Bounds on the spread of a 10σ hole in AlAs

AlAs has a bond of 2.17 Å, with z pointing from Al to As. Ĥ is the Coulomb Hamiltonian of 8 electrons (38 more are frozen) in 8 orbitals: 10σ² 11σ² 5π⁴ of Hartree–Fock (RHF) in cc-pVTZ, and the 4 virtual combinations closest to the STO-3G space. Its rounded integrals define a finite-basis problem, not the continuum one. Energies are in eV, with totals counted from E(RHF) = −2476.069 Eh. The Fock levels are 10σ −19.72 (82% on As), 11σ −10.88 (66% on Al), 5π −7.75 (80% on As), 12σ 0.17 (52% on As), 6π 6.27 (80% on Al) and 13σ 14.06 (68% on Al). Percentages are uncertified weights of orbitals on atoms and, below, of vectors in excitations i → a of the RHF determinant (only the largest are listed).

ψ is the lowest of 492 ¹A₁ states (in C₂v). An electron is suddenly removed from 10σ. Bound the probability F(t) that the ion is left less than t above ψ, from k Lanczos steps on the normalized hole state. Their diagonal and off-diagonal elements a_k and b_k are fixed by its first 2k energy moments (ψ comes from an untimed, verified diagonalization). Bounds are rounded outwards. Widths are taken from the printed bounds; other table entries, intermediate steps and diagnostics use unrounded values.

The 10σ spin orbital has occupation 0.9946, and its hole spreads over 616 ²A₁ states with mean a₁ = 19.883, against Koopmans' 19.72. The variance, b₁² = 3.933², is 25% 10σ 11σ → 12σ, 20% 10σ 5π → 6π and 20% 11σ 5π → 6π. By Cantelli, F(16) ≤ 3.933²/(3.933² + 3.883²) ≈ 0.507 and F(28) ≥ 8.117²/(3.933² + 8.117²) ≈ 0.809.

With a₂ = 28.364 and b₂ = 9.265, the orthonormal polynomials at t = 22 are p₁ = 2.117/3.933 = 0.5383 and p₂ = (−6.364×0.5383 − 3.933)/9.265 = −0.7943. So a line at 22 can hold at most 1/(1 + 0.5383² + 0.7943²) ≈ 0.521. It does so when the Lanczos matrix is extended to 3×3 with the diagonal element 22 − 9.265×0.5383/(−0.7943) ≈ 28.3, which gives the rounded weights 0.4552 at 16.5, 0.5207 at 22 and 0.0241 at 38. By the Chebyshev–Markov–Stieltjes inequalities, its weight below t, without and with that line, encloses the true one: F(22) is in [0.455, 0.976]. No gap is needed.

The chain goes on with (a, b) = (36.7, 14.0), (45.4, 18.6), …, and 32 steps take 8 ms. The table bounds F(t), and its last row the most that any cell of a fine partition of the energy axis can hold:
t | k = 1 | k = 2 | k = 4 | k = 8 | k = 16 | k = 32
16 | [0, 0.507] | [0, 0.361] | [0, 0.298] | [0, 0.277] | [0.012, 0.230] | [0.071, 0.099]
18 | [0, 0.814] | [0, 0.806] | [0.018, 0.744] | [0.071, 0.657] | [0.126, 0.555] | [0.296, 0.382]
19 | [0, 0.953] | [0.009, 0.928] | [0.131, 0.836] | [0.167, 0.800] | [0.220, 0.744] | [0.330, 0.498]
20 | [0, 1] | [0.125, 0.956] | [0.273, 0.896] | [0.312, 0.872] | [0.404, 0.828] | [0.525, 0.804]
21 | [0.074, 1] | [0.302, 0.968] | [0.395, 0.938] | [0.465, 0.910] | [0.561, 0.873] | [0.742, 0.817]
22 | [0.224, 1] | [0.455, 0.976] | [0.497, 0.964] | [0.587, 0.936] | [0.668, 0.903] | [0.776, 0.837]
24 | [0.522, 1] | [0.647, 0.989] | [0.673, 0.983] | [0.743, 0.966] | [0.795, 0.945] | [0.813, 0.925]
28 | [0.809, 1] | [0.818, 1] | [0.875, 0.994] | [0.894, 0.989] | [0.918, 0.980] | [0.941, 0.964]
any one line | ≤ 1 | ≤ 0.93 | ≤ 0.74 | ≤ 0.64 | ≤ 0.53 | ≤ 0.44

Diagonalization (uncertified) finds the main lines 0.077 at 14.98 (67% 11σ² → 12σ), 0.26 at 17.02 (47% 11σ 5π → 6π), 0.41 at 19.53 (36% 10σ hole) and 0.056 at 20.94 (42% 11σ 5π → 6π). The widest interval left, at t = 20, is 0.47 eV from the line at 19.53. At k = 32, the moments prove that no state of the ion holds half of the 10σ hole, so the orbital picture fails for it.

For each hole, the same bounds on F at a window's two ends bound the weight in it:
hole | occupation | a₁ | b₁ | k | heaviest Ritz line | window | weight in it
10σ | 0.995 | 19.88 | 3.93 | 32 | 0.432 at 19.61 | 18 to 22 | [0.395, 0.540]
11σ | 0.942 | 11.66 | 3.13 | 32 | 0.956 at 11.13 | 9 to 13 | [0.962, 0.964]
5π | 0.980 | 8.06 | 2.55 | 32 | 0.958 at 7.59 | 6 to 10 | [0.958, 0.959]